A ladder of bounds on the lowest ¹Σg⁺, ³Σu⁺ and ¹Σu⁺ levels of Li₂H⁵⁺ (line, R = 2 bohr)

Two electrons move in the continuum around fixed nuclei: Li(1), H and Li(2) lie on a line in that order, with spacing R, where R = 2. In atomic units Ĥ = h₁ + h₂ + 1/r₁₂, with h = −∇²/2 − 3/r_Li(1) − 1/r_H − 3/r_Li(2). Energies omit the nuclear repulsion, 2·3/2 + 9/4 = 5.25. The point group is D∞h, of whose rotations about the z axis only multiples of 45° are used to sort the states. In each of the sectors ¹Σg⁺ (totally symmetric), ³Σu⁺ (transforming like z) and ¹Σu⁺, the levels are E₀ ≤ E₁ ≤ …, with each multiplet counted once. Enclose E₀.

Bounds are rounded outwards (lower ones and ρ down, upper ones up). Percentage gaps come from the printed numbers.

The simplest bound unites the centres. With the hydrogen-like g_A = −∇²/2 − 7/r_A, h = (3/7)g_Li(1) + (1/7)g_H + (3/7)g_Li(2), so dropping the repulsion and filling each g's shells gives at least −49 for singlets (1s²) and −30.625 for triplets (1s 2s). The states of h below −1.11 are counted by the eigenvalues above 1 of its Birman–Schwinger kernel. Expanding that in 1950 Sturmians, with a bound on the rest, shows that eigenvalue number 30 is at most 0.983, so there are only 29: 6×σg + 5×σu + 3×πu + 3×πg + δg + δu + φu. Gaussian orbitals |i⟩ approximate those, and 2×σg + πu + πg + 2×σu more allow for correlation. Bounds on their residuals prove h ≥ Σ eᵢ|i⟩⟨i| − 1.11(1 − P), where P projects on all 37. These are the main ones used below, with their radius about the centre of charge, their mean inverse distance from each kind of centre (which shows where they sit) and their e:

orbital | √⟨r²⟩ | ⟨1/r_Li(1)⟩ | ⟨1/r_H⟩ | e
1σg | 2.06 | 1.62 | 0.51 | −5.759
1σu | 2.06 | 1.62 | 0.51 | −5.757
2σg | 1.22 | 0.55 | 1.30 | −3.297
2σu | 1.8 | 0.65 | 0.70 | −2.383
3σg | 3.0 | 0.49 | 0.41 | −2.108

¹Σg⁺ has 8·9/2 (σg⊗σg) + 7·8/2 (σu⊗σu) + 4·5/2 (πu⊗πu) + 4·5/2 (πg⊗πg) + 1·2/2 (δg⊗δg) + 1·2/2 (δu⊗δu) + 1·2/2 (φu⊗φu) = 87 configurations. ³Σu⁺ has 8·7 (σg⊗σu) + 4·4 (πu⊗πg) + 1·1 (δg⊗δu) = 73 configurations. ¹Σu⁺ has 8·7 (σg⊗σu) + 4·4 (πu⊗πg) + 1·1 (δg⊗δu) = 73 configurations. Without repulsion a configuration has its bare energy, the sum of its e. A state with an electron outside P is only known to lie above −5.759 − 1.11 = −6.869, a ceiling on every bound from these orbitals. Bazley's projection restores part of the repulsion: by Cauchy–Schwarz, 1/r₁₂ is at least the operator that is (Q r₁₂ Q)⁻¹ on a set Q of configurations and 0 elsewhere, so that replacement lowers every level.

Alone in Q, a configuration is lifted by 1/⟨r₁₂⟩, which is less than its true ⟨1/r₁₂⟩, while the others stay at their bare energies. The lowest few are:

sector | configuration | bare | ⟨r₁₂⟩ | bare + 1/⟨r₁₂⟩ | ⟨1/r₁₂⟩
¹Σg⁺ | (1σg)² | −5.759 − 5.759 = −11.518 | 2.367 | −11.10 | 1.06
¹Σg⁺ | (1σu)² | −5.757 − 5.757 = −11.514 | 2.369 | −11.09 | 1.06
¹Σg⁺ | 1σg 2σg | −5.759 − 3.297 = −9.056 | 2.241 | −8.61 | 0.554
¹Σg⁺ | 1σu 2σu | −5.757 − 2.383 = −8.140 | 2.428 | −7.73 | 0.646
³Σu⁺ | 1σg 1σu | −5.759 − 5.757 = −11.516 | 4.003 | −11.27 | 0.254
³Σu⁺ | 1σu 2σg | −5.757 − 3.297 = −9.054 | 2.278 | −8.62 | 0.504
³Σu⁺ | 1σg 2σu | −5.759 − 2.383 = −8.142 | 2.484 | −7.74 | 0.543
³Σu⁺ | 1σu 3σg | −5.757 − 2.108 = −7.865 | 3.286 | −7.56 | 0.418
¹Σu⁺ | 1σg 1σu | −5.759 − 5.757 = −11.516 | 0.7329 | −10.15 | 1.87
¹Σu⁺ | 1σu 2σg | −5.757 − 3.297 = −9.054 | 2.240 | −8.61 | 0.550
¹Σu⁺ | 1σg 2σu | −5.759 − 2.383 = −8.142 | 2.423 | −7.73 | 0.644
¹Σu⁺ | 1σu 3σg | −5.757 − 2.108 = −7.865 | 3.265 | −7.56 | 0.475

With Q made of all configurations of the lowest orbitals (23 s in all), each sector's first two levels are bounded as follows:

orbitals | size of Q in ¹Σg⁺ | E₀ ≥ | E₁ ≥ | size of Q in ³Σu⁺ | E₀ ≥ | E₁ ≥ | size of Q in ¹Σu⁺ | E₀ ≥ | E₁ ≥
1 | 1 | −11.514 | −11.096 | 0 | −11.516 | −9.054 | 0 | −11.516 | −9.054
2 | 2 | −11.267 | −10.152 | 1 | −11.267 | −9.054 | 1 | −10.152 | −9.054
3 | 4 | −11.266 | −10.144 | 2 | −11.266 | −8.614 | 2 | −10.144 | −8.601
5 | 5 | −11.266 | −10.143 | 2 | −11.266 | −8.614 | 2 | −10.144 | −8.601
8 | 8 | −11.265 | −10.128 | 5 | −11.265 | −8.594 | 5 | −10.129 | −8.576
11 | 18 | −11.264 | −10.103 | 13 | −11.264 | −8.590 | 13 | −10.104 | −8.574
18 | 29 | −11.264 | −10.093 | 18 | −11.264 | −8.590 | 18 | −10.093 | −8.572
29 | 51 | −11.264 | −10.085 | 40 | −11.264 | −8.588 | 40 | −10.086 | −8.570
33 | 70 | −11.264 | −10.052 | 53 | −11.264 | −8.587 | 53 | −10.057 | −8.568
37 | 87 | −11.263 | −9.962 | 73 | −11.263 | −8.583 | 73 | −9.962 | −8.561

For a normalized ψ of K symmetrized correlated Gaussians, λ = ⟨Ĥ⟩ is an upper bound and r = (Ĥ − λ)ψ is the residual. If λ < ρ ≤ E₁, then (Ĥ − E₀)(Ĥ − ρ) ≥ 0, which gives Temple's E₀ ≥ λ − ‖r‖²/(ρ − λ). Even with half its kinetic energy, h is certified to stay above −12.9. So with T the electrons' kinetic energy and any s > 0, Ĥ + c ≥ (T + s)/2 for c = 25.8 + s/2. Dividing the product by Ĥ + c discounts the residual's short wavelengths, and gives the weighted bound E₀ ≥ λ − μ(ρ + c)/(ρ − λ) for a certified μ ≥ 2⟨r|(T + s)⁻¹|r⟩. Both norms are rounded up far enough to cover the rounding of λ.

¹Σg⁺ has ρ = −9.962, s = 5 and c = 28.3:

K | λ | ‖r‖² | μ | Temple's bound | weighted bound | seconds
2 | −11.063 | 43.7 | 0.425 | −50.8 | −18.142 | 0.05
4 | −11.214 | 29.2 | 0.106 | −34.6 | −12.767 | 0.1
8 | −11.2556 | 9.36 | 0.00757 | −18.50 | −11.3630 | 0.2
16 | −11.2586 | 4.05 | 0.000824 | −14.39 | −11.2703 | 0.6
32 | −11.259014 | 1.48 | 5.81×10⁻⁵ | −12.41 | −11.259836 | 1.2
64 | −11.2590349 | 0.585 | 3.39×10⁻⁶ | −11.711 | −11.2590829 | 3.6
128 | −11.25903611 | 0.375 | 4.23×10⁻⁷ | −11.549 | −11.25904210 | 12

In the last row ρ − λ = 1.29703611, so the weighted bound subtracts 4.23×10⁻⁷·18.338/1.29703611 ≤ 0.00000599.

³Σu⁺ has ρ = −8.583, s = 5 and c = 28.3:

K | λ | ‖r‖² | μ | Temple's bound | weighted bound | seconds
2 | −11.063 | 43.7 | 0.425 | −28.7 | −14.442 | 0.04
4 | −11.214 | 29.2 | 0.106 | −22.4 | −12.009 | 0.08
8 | −11.2556 | 9.36 | 0.00757 | −14.76 | −11.3115 | 0.2
16 | −11.25868 | 4.40 | 0.000868 | −12.91 | −11.26508 | 0.5
32 | −11.259009 | 1.56 | 5.83×10⁻⁵ | −11.842 | −11.259439 | 1.1
64 | −11.2590298 | 0.526 | 2.46×10⁻⁶ | −11.456 | −11.2590480 | 3.5
128 | −11.25903067 | 0.370 | 3.72×10⁻⁷ | −11.398 | −11.25903342 | 11

In the last row ρ − λ = 2.67603067, so the weighted bound subtracts 3.72×10⁻⁷·19.717/2.67603067 ≤ 0.00000275.

¹Σu⁺ has ρ = −8.561, s = 5 and c = 28.3:

K | λ | ‖r‖² | μ | Temple's bound | weighted bound | seconds
2 | −9.604 | 35.8 | 0.399 | −44.0 | −17.156 | 0.05
4 | −9.752 | 23.1 | 0.111 | −29.2 | −11.592 | 0.09
8 | −9.792 | 13.1 | 0.0268 | −20.5 | −10.222 | 0.2
16 | −9.8026 | 5.95 | 0.00446 | −14.60 | −9.8736 | 0.4
32 | −9.80457 | 2.83 | 0.000468 | −12.09 | −9.81200 | 1.1
64 | −9.804757 | 1.02 | 3.93×10⁻⁵ | −10.625 | −9.805381 | 3.5
128 | −9.8047702 | 0.450 | 3.19×10⁻⁶ | −10.167 | −9.8048209 | 12

In the last row ρ − λ = 1.2437702, so the weighted bound subtracts 3.19×10⁻⁶·19.739/1.2437702 ≤ 0.0000507.

Here are the lower bounds together. In brackets is each one's gap to the best upper bound, relative to the ionization energy (the ion's ground energy, from a separate trial function, less this level's upper bound: −5.757 + 11.259 = 5.502 for ¹Σg⁺, −5.757 + 11.259 = 5.502 for ³Σu⁺, −5.757 + 9.804 = 4.047 for ¹Σu⁺).

method | ¹Σg⁺ | ³Σu⁺ | ¹Σu⁺
united centres | −49 (686%) | −30.625 (352%) | −49 (969%)
bare | −11.518 (4.7%) | −11.516 (4.7%) | −11.516 (42%)
Bazley, one configuration | −11.514 (4.6%) | −11.267 (0.14%) | −10.152 (8.6%)
Bazley, 37 orbitals | −11.263 (0.072%) | −11.263 (0.072%) | −9.962 (3.9%)
Temple | −11.549 (5.3%) | −11.398 (2.5%) | −10.167 (9.0%)
weighted | −11.25904210 (0.00011%) | −11.25903342 (0.000050%) | −9.8048209 (0.0013%)
E₀ ∈ | [−11.25904210, −11.25903611] | [−11.25903342, −11.25903067] | [−9.8048209, −9.8047702]

³Σu⁺ − ¹Σg⁺ is in [0.00000269, 0.00001143], and the first row whose bound on ³Σu⁺ proves that order is "weighted". ¹Σu⁺ − ¹Σg⁺ is in [1.45421521, 1.45427190], and the first row whose bound on ¹Σu⁺ proves that order is "Bazley, one configuration". Adding 5.25 for the centres puts ¹Σg⁺ above −6.010, at least 2.990 above separated ground-state Li²⁺ + Li²⁺ + H⁺ (−9/2 − 9/2 = −9). Adding 5.25 for the centres puts ³Σu⁺ above −6.010, at least 2.990 above separated ground-state Li²⁺ + Li²⁺ + H⁺. The lowest triplet is ³Σu⁺, as the same methods give ³Σg⁺ ≥ −8.587, ³Πu ≥ −7.864, ³Πg ≥ −7.860 and at least −7.078 in every other sector. The last trial functions have these means, which are not bounds (Σ runs over the electrons, and equivalent centres are averaged):

state | kinetic energy | r₁₂ | 1/r₁₂ | Σ1/r_Li(1) | Σ1/r_H
¹Σg⁺ | 8.970 | 4.01 | 0.253 | 3.245 | 1.013
³Σu⁺ | 8.970 | 4.01 | 0.253 | 3.245 | 1.013
¹Σu⁺ | 7.191 | 0.881 | 1.546 | 2.918 | 1.037